A particle in a polyiamond of 46 triangles

·· ·· ·· ·· ▲A ·· ▲B ▼C ▲D ·· ·· ··
·· ▲E ▼F ▲G ▼H ▲I ▼J ▲K ▼L ▲M ▼N ▲O
▲P ▼Q ▲R ▼S ▲T ▼U ▲V ▼W ▲X ▼Y ▲Z ▼a
▼b ▲c ▼d ▲e ▼f ▲g ▼h ▲i ▼j ▲k ▼l ··
▲m ▼n ▲o ▼p ▲q ▼r ▲s ▼t ·· ·· ·· ··

These equilateral triangles of side 1 are joined along their common edges. Bound the lowest eigenvalue λ₁ of the continuum −∇² with hard walls. How fast do the bounds converge?

Bounds are rounded outwards (lower ones down, upper ones up), and the tabulated levels μ are rounded down. Gaps and errors come from the printed numbers.

The area is 23√3/2, so Faber–Krahn gives λ₁ ≥ 0.9121. Along the three lattice directions, chord lengths ℓ are at most (6, 5, 4) in G, H, I, J, K, L, R, S, T, U, V, W, d, e, f, g and h; (6, 4, 4) in M, X, Y, i and j; (5, 4, 4) in p, q and r. Each chord costs at least π²/ℓ², |∇ψ|² is 2/3 of the three squared derivatives' sum, and no triangle, listed or not, has a smaller Σ1/ℓ² than the first, so λ₁ ≥ (2π²/3)(1/36 + 1/25 + 1/16) ≥ 0.8571.

Crouzeix–Raviart functions are linear on each triangle and match only at edge midpoints. Their lowest level μ obeys μu = 16u − 4s, where s sums u over the other edges of an edge's two triangles. By Collatz–Wielandt, the largest s/u for any positive u on the 59 inner edges bounds μ from below:

edge | u | s | s/u ≤
AH | 30 | 50 + 61 = 111 | 3.700
BC | 14 | 38 + 12 = 50 | 3.572
BJ | 38 | 14 + 65 + 62 = 141 | 3.711
CD | 12 | 14 + 29 = 43 | 3.584
DL | 29 | 12 + 55 + 40 = 107 | 3.690
EF | 15 | 22 + 34 = 56 | 3.734
EQ | 22 | 15 + 22 + 45 = 82 | 3.728
FG | 34 | 15 + 50 + 62 = 127 | 3.736
GH | 50 | 30 + 34 + 62 + 61 = 187 | 3.740
GS | 62 | 34 + 50 + 66 + 82 = 232 | 3.742
HI | 61 | 30 + 50 + 65 + 83 = 228 | 3.738
IJ | 65 | 38 + 61 + 83 + 62 = 244 | 3.754
IU | 83 | 61 + 65 + 92 + 93 = 311 | 3.747
JK | 62 | 38 + 65 + 55 + 74 = 232 | 3.742
KL | 55 | 29 + 62 + 74 + 40 = 205 | 3.728
KW | 74 | 62 + 55 + 87 + 73 = 277 | 3.744
LM | 40 | 29 + 55 + 24 + 41 = 149 | 3.725
MN | 24 | 40 + 41 + 9 = 90 | 3.750
MY | 41 | 40 + 24 + 55 + 35 = 154 | 3.757
NO | 9 | 24 + 7 = 31 | 3.445
Oa | 7 | 9 + 16 = 25 | 3.572
PQ | 22 | 22 + 12 + 45 = 79 | 3.591
Pb | 12 | 22 + 23 = 45 | 3.750
QR | 45 | 22 + 22 + 66 + 58 = 168 | 3.734
RS | 66 | 62 + 45 + 58 + 82 = 247 | 3.743
Rd | 58 | 45 + 66 + 45 + 61 = 217 | 3.742
ST | 82 | 62 + 66 + 92 + 87 = 307 | 3.744
TU | 92 | 83 + 82 + 87 + 93 = 345 | 3.750
Tf | 87 | 82 + 92 + 74 + 79 = 327 | 3.759
UV | 93 | 83 + 92 + 87 + 87 = 349 | 3.753
VW | 87 | 74 + 93 + 87 + 73 = 327 | 3.759
Vh | 87 | 93 + 87 + 78 + 68 = 326 | 3.748
WX | 73 | 74 + 87 + 55 + 57 = 273 | 3.740
XY | 55 | 41 + 73 + 57 + 35 = 206 | 3.746
Xj | 57 | 73 + 55 + 52 + 33 = 213 | 3.737
YZ | 35 | 41 + 55 + 16 + 18 = 130 | 3.715
Za | 16 | 7 + 35 + 18 = 60 | 3.750
Zl | 18 | 35 + 16 + 14 = 65 | 3.612
bc | 23 | 12 + 45 + 27 = 84 | 3.653
cd | 45 | 58 + 23 + 27 + 61 = 169 | 3.756
cn | 27 | 23 + 45 + 12 + 18 = 98 | 3.630
de | 61 | 58 + 45 + 74 + 51 = 228 | 3.738
ef | 74 | 87 + 61 + 51 + 79 = 278 | 3.757
ep | 51 | 61 + 74 + 27 + 29 = 191 | 3.746
fg | 79 | 87 + 74 + 78 + 58 = 297 | 3.760
gh | 78 | 87 + 79 + 58 + 68 = 292 | 3.744
gr | 58 | 79 + 78 + 31 + 29 = 217 | 3.742
hi | 68 | 87 + 78 + 52 + 37 = 254 | 3.736
ij | 52 | 57 + 68 + 37 + 33 = 195 | 3.750
it | 37 | 68 + 52 + 18 = 138 | 3.730
jk | 33 | 57 + 52 + 14 = 123 | 3.728
kl | 14 | 18 + 33 = 51 | 3.643
mn | 12 | 27 + 18 = 45 | 3.750
no | 18 | 27 + 12 + 27 = 66 | 3.667
op | 27 | 51 + 18 + 29 = 98 | 3.630
pq | 29 | 51 + 27 + 31 = 109 | 3.759
qr | 31 | 58 + 29 + 29 = 116 | 3.742
rs | 29 | 58 + 31 + 18 = 107 | 3.690
st | 18 | 37 + 29 = 66 | 3.667

So μ ≥ 16 − 4×297/79 = 76/79, from fg. Liu's bound 1/λ₁ ≤ 1/μ + (0.1893h)² allows for what such functions miss on triangles of side h. With h = 1 it gives λ₁ ≥ 0.9299. From above, take a continuous piecewise linear ψ with these values on the lattice with h = 1/2, where dots lie on the wall:

                     ·       ·   ·   ·
                   ·   ·   ·   3   2   ·
         ·   ·   ·   3   ·   6   7   5   ·   ·   ·
       ·   4   6   8  10  11  11  10   7   4   2   ·
     ·   5   9  13  15  16  16  15  12   8   4   2   ·
   ·   5  10  14  17  19  19  18  15  11   7   3   ·
 ·   3   8  13  17  19  20  19  15  11   7   4   ·
   ·   5   9  14  17  18  17  14  10   6   3   ·
     ·   5   9  12  13  13  11   7   ·   ·   ·
   ·   2   4   6   7   7   6   4   ·
 ·   ·   ·   ·   ·   ·   ·   ·   ·

With Σψ² = 8857 and Σψψ′ = 24645 over neighbouring pairs, λ₁ ≤ 32(26571 − 24645)/(26571 + 24645) ≤ 1.204. On finer meshes, the same two methods give:

h | edges | μ | lower | upper | gap/upper | time
1/2 | 256 | 1.0966 | 1.0859 | 1.1910 | 8.8% | 10 ms
1/4 | 1064 | 1.12128 | 1.11847 | 1.15508 | 3.2% | 30 ms
1/8 | 4336 | 1.13056 | 1.12984 | 1.14318 | 1.2% | 90 ms
1/16 | 17504 | 1.1341159 | 1.133935 | 1.138984 | 0.44% | 1.1 s (also bounding λ₂ to λ₅)

Given λ₂ ≥ 2.13 from the last mesh, Lehmann–Goerisch with 3105 quartic functions narrows this to 1.136431 ≤ λ₁ ≤ 1.136454.

Against λ₁ ≈ 1.136443, halving h divides the lower bound's error by 2.81, 2.72 and 2.63 in turn, and the upper bound's by 2.93, 2.77 and 2.65. The widest corner is 300°, where ψ grows as r^(3/5), so the factor should tend to 2^(6/5) = 2.30 rather than 4.